Two strictly correlated electrons in a spherical harmonic dot

In continuous three-dimensional space, two electrons have the angle-averaged density ρ of oscillator orbitals of unit length. By radial nodes and angular momentum, the occupations are 6/5 in (0, 0) and 4/5 in (0, 1). Pairs at distance d repel with w = 1/d. V is the least mean repulsion of any plan, a joint distribution of the two positions with density ρ.

Bounds on the repulsion are rounded outwards (lower ones down, upper ones up). Percentages come from the printed numbers, and the most that a wavefunction can save is rounded up.

The distance is at most r₁ + r₂, with equality on opposite sides of the centre. Its mean is therefore at most ∫rρ ≈ 1.2·1.128 + 0.8·1.505 ≈ 2.558, and as w is falling and convex, V ≥ w(∫rρ) ≥ 0.390. Placing the second electron at −r₁ gives V ≤ ∫ρ/(4r) ≤ 0.489. Convexity also makes it best to match small radii with large ones, since swapping partners brings two distances closer together whenever one pair has both larger radii. With N(r) the mean number within r, the optimal plan has N(r₁) = t and N(r₂) = 2 − t, for t uniform in (0, 1). The two radii meet at r = 1.24.

To bound its energy, cut t into K equal slices. Since w is convex, a pair's mean repulsion in a slice is at least w at its mean distance (Jensen), and at most the chord of w there, drawn across all distances that the positions' ranges allow (w at the least, if they are unbounded). For K = 5, with the chords from unrounded radii:
t | inner radius | outer radius | mean distance | repulsion ≥ | ≤
0 to 0.2 | 0 to 0.634 | 1.97 to ∞ | 0.4675 + 2.249 | 0.368 | 0.509
0.2 to 0.4 | 0.634 to 0.825 | 1.71 to 1.97 | 0.7350 + 1.827 | 0.390 | 0.394
0.4 to 0.6 | 0.825 to 0.976 | 1.53 to 1.71 | 0.903 + 1.62 | 0.396 | 0.399
0.6 to 0.8 | 0.976 to 1.11 | 1.38 to 1.53 | 1.05 + 1.45 | 0.400 | 0.402
0.8 to 1 | 1.11 to 1.24 | 1.24 to 1.38 | 1.18 + 1.31 | 0.401 | 0.403

Averaging over the slices, with the last upper bound standing for V in gap/V:
K | V ≥ | V ≤ | gap/V | time
1 | 0.390 | 0.804 | 106% | <0.01 s
2 | 0.391 | 0.514 | 31% | <0.01 s
5 | 0.3910 | 0.4214 | 7.8% | 0.01 s
20 | 0.3914 | 0.3955 | 1.0% | 0.04 s
100 | 0.39152 | 0.39198 | 0.12% | 0.2 s
500 | 0.391535 | 0.391590 | 0.014% | 0.9 s

The dual certificate is the Kantorovich potential u, with u′(r) = w′(r + f), where f is the partner's radius, and u(∞) = 0. Then u(r₁) + u(r₂) − w(d) is greatest on the plan, where it equals 0.744, so V = ∫ρu − 0.744. Uncertified values:
r | N(r) | f | w(r + f) | u(r) | u(f)
0.22 | 0.009 | 2.76 | 0.336 | 0.724 | 0.355
0.39 | 0.051 | 2.366 | 0.363 | 0.703 | 0.403
0.57 | 0.150 | 2.06 | 0.380 | 0.678 | 0.446
0.74 | 0.302 | 1.82 | 0.391 | 0.653 | 0.482
0.87 | 0.456 | 1.655 | 0.396 | 0.633 | 0.507
0.98 | 0.605 | 1.526 | 0.399 | 0.615 | 0.527
1.1 | 0.781 | 1.394 | 0.401 | 0.596 | 0.549
1.2 | 0.933 | 1.29 | 0.402 | 0.580 | 0.565
1.3 | 1.083 | 1.19 | 0.402 | 0.564 | 0.582
1.5 | 1.361 | 1.0034 | 0.399 | 0.532 | 0.611
1.7 | 1.590 | 0.833 | 0.395 | 0.500 | 0.638
2.1 | 1.869 | 0.544 | 0.378 | 0.440 | 0.682

Two independent electrons with this density would repel by half the Hartree energy, 0.7021. Keeping one inside r = 1.24 and one outside, at random angles, gives the outer one's ⟨1/r⟩ = 0.6136, which gains 29% of the possible saving. No wavefunction with this density can save more than 44.3% of the 0.7021.